The spin of four strongly repelling electrons on a pentagonal antiprism

The 10 sites have one orbital each, and the 20 bonds are 1–2–…–10, 1–3, 1–9, 1–10, 2–4, 2–10, 3–5, 4–6, 5–7, 6–8, 7–9 and 8–10. The Hamiltonian is H = −t Σ hᵢⱼ + U Σ nᵢ↑nᵢ↓, where hᵢⱼ = Σσ (c†ᵢσ cⱼσ + h.c.) hops along a bond. Here t = 1, so energies are in units of t.

This finite Hubbard model holds four electrons, and E(S) is its lowest energy with total spin S. Which spin does the ground state have at large U, and from which U on can that be proved?

Each U that suffices for the proof is rounded up, as are bounds marked ≤. Ratios come from the printed numbers.

The one-electron levels are −4, −2.23607 (twice), 0, 1 (four times) and 2.23607 (twice). The fully polarized state fills the lowest four, for an energy of −8.4721 at any U. Let T be the hopping, P project on states with no doubly occupied site, and Q = 1 − P. At U = ∞ only PTP is left.

S | multiplets in P | in Q | lowest of T | lowest of PTP
0 | 420 | 405 | −12.4721 | −9.4090
1 | 630 | 360 | −12.4721 | −9.9051
2 | 210 | 0 | −8.4721 | −8.4721

The triplet wins at U = ∞, and since that state feels no repulsion, its energy E* ≈ −9.9051 is an upper bound at every U. For another spin, let γ be the height of PTP above E*, and κ the depth of T below E*, so that Q(H − E*)Q ≥ U − κ. With B = QTP, the Schur complement shows that this spin lies above E* once U > κ + ‖B(PTP − E*)⁻¹B†‖, and more crudely once U > κ + ‖B‖²/γ. For S = 0 the crude value is about 2.5670 + 29.48/0.4961. Keeping all of QHQ gives the exact U at which the spin passes E*. Each value is rounded up and verified (0.6 s in all), and covers every larger U. S = 2 has no states in Q, and stays above E*.

S | κ | γ | ‖B‖² | U that suffices: crude | with the resolvent | with all of QHQ
0 | 2.5670 | 0.4961 | 29.48 | 62.0 | 39.8 | 32.4

So the ground state is a triplet for every U ≥ 32.4. The crude test asks for 1.91 times that, and the resolvent for 1.23 times. The triplet's own energy is lower at finite U, and an upper bound found at one U holds for all smaller U. Using it in place of E* extends the proof a step at a time.

from U | E(1) ≤ | first other spin to reach it | proved down to U
32.4 | −10.3350 | 0 | 15
15 | −10.7114 | 0 | 9.05
9.05 | −11.0407 | 0 | 6.04
6.04 | −11.3226 | 0 | 4.23
4.23 | −11.5600 | 0 | 3.04
3.04 | −11.7564 | 0 | 2.22
2.22 | −11.9154 | 0 | 1.64
1.64 | −12.0416 | 0 | 1.22

Together these prove S = 1 for all U ≥ 1.22, where we stop. Uncertified values of E(S) − E*, for the spins that depend on U, are:

U | S = 0 | S = 1
1 | −2.205 | −2.291
2 | −1.908 | −2.057
5 | −1.286 | −1.546
10 | −0.727 | −1.067
20 | −0.245 | −0.646
50 | 0.160 | −0.291
100 | 0.321 | −0.151

Other electron numbers N < 10 go the same way, where no spin has over 2600 multiplets. Each other spin listed has no states in Q, and so stays above E* at every U.

N | E* | other S | κ | γ
2 | −7.3066 (S = 0) | 1 | −1.0705 | 1.0705
3 | −8.7376 (S = 1/2) | 3/2 | −0.2655 | 0.2655